A quantum Hall bilayer at total filling 1 of graphene's N = 1 Landau level, with Yukawa repulsion

Spin-polarized electrons, half in each of two infinite planes, are confined to graphene's N = 1 Landau level, at total filling ν = 1, with no tunnelling. Lengths are in magnetic lengths ℓ, and energies in e²/ℓ. The pair potential is v(r) = exp(−0.8r)/r, with transform v̂(k) = 2π/√(k² + 0.64). The level's form factor is F = 1 − (1/4)x, with x = k². Between the layers it is v_o = v(√(r² + d²)), for separations d = 0.3, 0.8 and 3. We bound ε, the least interaction energy per particle less the uniform mean field, in this projected model.

Bounds are rounded outwards: lower ones and their terms down, and upper ones (the trial states' energies) up. Gaps and percentages come from the printed numbers.

A particle has on average aₘ ≥ 0 partners of relative angular momentum m in its own layer, and bₘ ≥ 0 in the other. The guiding centres Rⱼ have three nonnegative structure factors s = ⟨|Σⱼσⱼ exp(ik·Rⱼ)|²⟩/N, averaged over angles. In s₊, σ = 1 and the mean density's peak is removed; in s₋, σ = ±1 by layer; and in sₓ, σ flips the layer. With [f] = ∫s f exp(−x/2) dx, x = k² and Laguerre's Lₘ(x),

aₘ = 1 − 2(−1)ᵐ + ([Lₘ]₊ + [Lₘ]₋)/2, bₘ = 1 + ([Lₘ]₊ − [Lₘ]₋)/2, [Lₘ]ₓ = (−1)ᵐ(2 − bₘ).

The last relation holds because swapping a pair's labels is, by the statistics, swapping its positions. Likewise aₘ = 0 for even m. With U_± = F²(v̂ ± v̂_o)/(8π), ε = ε₀ + ([U₊]₊ + [U₋]₋)/2, where ε₀ = −½∫(U₊ + U₋) exp(−x/2) dx = −0.20751, rounded down. Since s ≥ 0, any W ≤ U has [W] ≤ [U], and any Y ≥ 0 has [Y] ≥ 0. A certificate is a W whose moment the constraints bound from below. Interval arithmetic proves each inequality for all x > 0.

d = 0.3.
W₊ = 0.006478L₀ − 0.0000455L₁ − 0.0013185L₂ + 0.000018L₃ − 0.002536L₄ − 0.000003L₅ + 0.00109L₆ + 0.000497L₇ = 0.00418 + 0.0027685x + 0.0102765x²/2 − 0.029039x³/6 + 0.031194x⁴/24 − 0.016974x⁵/120 + 0.004569x⁶/720 − 0.000497x⁷/5040 ≤ U₊
W₋ = 0.006522L₀ + 0.0000455L₁ − 0.0012995L₂ − 0.000018L₃ − 0.002519L₄ + 0.000003L₅ + 0.001081L₆ + 0.000505L₇ = 0.00432 + 0.0026475x + 0.0103825x²/2 − 0.029231x³/6 + 0.031386x⁴/24 − 0.017094x⁵/120 + 0.004616x⁶/720 − 0.000505x⁷/5040 ≤ U₋
Y = 0.000044L₀ − 0.000091L₁ + 0.000019L₂ + 0.000036L₃ + 0.000017L₄ − 0.000006L₅ − 0.000009L₆ − 0.000008L₇ = 0.000002 + 0.000017x − 0.000134x²/2 + 0.000416x³/6 − 0.000428x⁴/24 + 0.000228x⁵/120 − 0.000065x⁶/720 + 0.000008x⁷/5040 ≥ 0

x | 0.6 | 1 | 2 | 3.4 | 4 | 5.8 | 9.8 | 15
U₊ | 0.2783 | 0.1846 | 0.0621 | 0.0043 | 0 | 0.0293 | 0.2244 | 0.6240
W₊ | 0.0068 | 0.0084 | 0.0082 | 0.0015 | −0.00002 | 0.0110 | −0.0626 | −1.312
U₋ | 0.0461 | 0.0350 | 0.0148 | 0.0013 | 0 | 0.0106 | 0.1010 | 0.3321
W₋ | 0.0069 | 0.0085 | 0.0082 | 0.0013 | −0.0003 | 0.0106 | −0.0612 | −1.292
Y | 9×10⁻⁷ | 5×10⁻⁶ | 0.0001 | 0.0004 | 0.0005 | 0.0006 | 0.0001 | 0.0021

So [W₊]₊ + [W₋]₋ − [Y]ₓ = 0.012712 − 0.00836ν + 0.001002a₇, and ε ≥ −0.20751 + 0.00217 = −0.20534.

d = 0.8.
W₊ = 0.01102L₀ − 0.000065L₁ − 0.00238L₂ + 0.00002L₃ − 0.00437L₄ + 0.00179L₆ + 0.000815L₇ = 0.00683 + 0.0058x + 0.015425x²/2 − 0.046865x³/6 + 0.051005x⁴/24 − 0.027855x⁵/120 + 0.007495x⁶/720 − 0.000815x⁷/5040 ≤ U₊
W₋ = 0.0111L₀ + 0.000065L₁ − 0.00238L₂ − 0.00002L₃ − 0.00434L₄ + 0.00179L₆ + 0.000825L₇ = 0.00704 + 0.0056x + 0.015695x²/2 − 0.047295x³/6 + 0.051385x⁴/24 − 0.028065x⁵/120 + 0.007565x⁶/720 − 0.000825x⁷/5040 ≤ U₋
Y = 0.00008L₀ − 0.00013L₁ + 0.00004L₃ + 0.00003L₄ − 0.00001L₇ = 0.00001 − 0.00004x + 0.00009x²/2 + 0.00019x³/6 − 0.00032x⁴/24 + 0.00021x⁵/120 − 0.00007x⁶/720 + 0.00001x⁷/5040 ≥ 0

x | 0.4 | 1 | 2 | 3.5 | 3.8 | 5.9 | 9.7 | 18.3
U₊ | 0.2864 | 0.1492 | 0.0490 | 0.0023 | 0.0004 | 0.0249 | 0.1699 | 0.7568
W₊ | 0.0099 | 0.0144 | 0.0140 | 0.0018 | 0.0003 | 0.0199 | −0.0946 | −3.406
U₋ | 0.1107 | 0.0704 | 0.0280 | 0.0015 | 0.0002 | 0.0192 | 0.1458 | 0.7116
W₋ | 0.0101 | 0.0145 | 0.0140 | 0.0015 | −3×10⁻⁶ | 0.0192 | −0.0942 | −3.331
Y | 3×10⁻⁶ | 0.00003 | 0.0002 | 0.0005 | 0.0006 | 0.0006 | 0.00004 | 0.0169

So [W₊]₊ + [W₋]₋ − [Y]ₓ = 0.02076 − 0.01366ν + 0.00164a₇, and ε ≥ −0.2076 + 0.0035 = −0.2041.

d = 3.
W₊ = 0.0128L₀ − 0.0029L₂ − 0.0051L₄ + 0.00205L₆ + 0.00095L₇ = 0.0078 + 0.00725x + 0.0172x²/2 − 0.05385x³/6 + 0.0589x⁴/24 − 0.03225x⁵/120 + 0.0087x⁶/720 − 0.00095x⁷/5040 ≤ U₊
W₋ = W₊ ≤ U₋

x | 0.5 | 1.2 | 2 | 3.6 | 6 | 6.9 | 10 | 15
U₊ | 0.1866 | 0.0919 | 0.0388 | 0.0012 | 0.0243 | 0.0479 | 0.1725 | 0.4781
W₊ | 0.0126 | 0.0178 | 0.0163 | 0.0011 | 0.0241 | 0.0421 | −0.1696 | −2.648
U₋ | 0.1720 | 0.0888 | 0.0382 | 0.0012 | 0.0242 | 0.0478 | 0.1724 | 0.4781

So [W₊]₊ + [W₋]₋ = 0.0236 − 0.0156ν + 0.0019a₇, and ε ≥ −0.2076 + 0.0040 = −0.2036.

Upper bounds come from Hartree–Fock states. In a coherent one every electron is in the layers' even superposition, and in a staggered one each layer has its own shifted copy of the pattern.

State | d = 0.3 | d = 0.8 | d = 3
coherent uniform occupation | −0.1767 | −0.145 | −0.108
staggered stripes | −0.1572 (period 5) | −0.153 (period 4.1) | −0.152 (period 3.9)
staggered triangular Wigner crystal | −0.1573 | −0.157 | −0.157
staggered square Wigner crystal | −0.1577 | −0.157 | −0.157
staggered square crystal of 2-particle bubbles | −0.1561 | −0.149 | −0.144

Optimized lower bounds follow, first from the pair constraints up to a given m, and last with one group of them left out.

Constraints | d = 0.3 | d = 0.8 | d = 3 | Time
s ≥ 0 alone | −0.2076 | −0.208 | −0.208 | –
m ≤ 1 | −0.2076 | −0.208 | −0.208 | 0.06 s
m ≤ 3 | −0.2076 | −0.208 | −0.208 | 0.08 s
m ≤ 5 | −0.2076 | −0.208 | −0.208 | 0.1 s
m ≤ 7 | −0.2054 | −0.204 | −0.204 | 0.2 s
m ≤ 11 | −0.2053 | −0.204 | −0.204 | 0.3 s
m ≤ 15 | −0.2053 | −0.204 | −0.204 | 0.4 s
m ≤ 19 | −0.2053 | −0.204 | −0.204 | 0.5 s
m ≤ 19 without the statistics' zeros | −0.2065 | −0.206 | −0.206 | –
m ≤ 18 without aₘ ≥ 0 | −0.2053 | −0.204 | −0.204 | –
m ≤ 19 without bₘ ≥ 0 | −0.2053 | −0.204 | −0.204 | –
m ≤ 19 without sₓ ≥ 0 | −0.2053 | −0.204 | −0.204 | –

With gaps relative to the best trial energy:
At d = 0.3, −0.2053 ≤ ε ≤ −0.1767 (16%).
At d = 0.8, −0.204 ≤ ε ≤ −0.157 (30%), so the coherent uniform state (Halperin's 111) isn't the ground state.
At d = 3, −0.2036 ≤ ε ≤ −0.157 (30%), so the coherent uniform state (Halperin's 111) isn't the ground state.

The first amplitudes at the relaxations' optima are uncertified, and 0 means under 0.0005.

m | 0 | 1 | 2 | 3 | 4 | 5 | 6 | 7
pseudopotential Vₘ in a layer | 0.299 | 0.151 | 0.0823 | 0.0347 | 0.0190 | 0.0115 | 0.00745 | 0.00502
d = 0.3, Vₘ across | 0.219 | 0.118 | 0.0657 | 0.0328 | 0.0185 | 0.0113 | 0.00732 | 0.00495
d = 0.3, aₘ | 0 | 0.17 | 0 | 4.65 | 0 | 1.51 | 0 | 0
d = 0.3, bₘ | 0.42 | 2.57 | 0.40 | 0.26 | 0.74 | 1.28 | 1.08 | 0.68
d = 0.8, Vₘ across | 0.132 | 0.0764 | 0.0452 | 0.0261 | 0.0158 | 0.0100 | 0.00664 | 0.00456
d = 0.8, aₘ | 0 | 0.17 | 0 | 4.63 | 0 | 1.58 | 0 | 0
d = 0.8, bₘ | 0.45 | 2.56 | 0.29 | 0.24 | 0.89 | 1.25 | 1.31 | 0.46
d = 3, Vₘ across | 0.0152 | 0.0108 | 0.00773 | 0.00559 | 0.00408 | 0.00301 | 0.00225 | 0.00170
d = 3, aₘ | 0 | 0.17 | 0 | 4.62 | 0 | 1.62 | 0 | 0
d = 3, bₘ | 0.50 | 2.50 | 0.29 | 0.15 | 0.90 | 1.26 | 1.60 | 0.67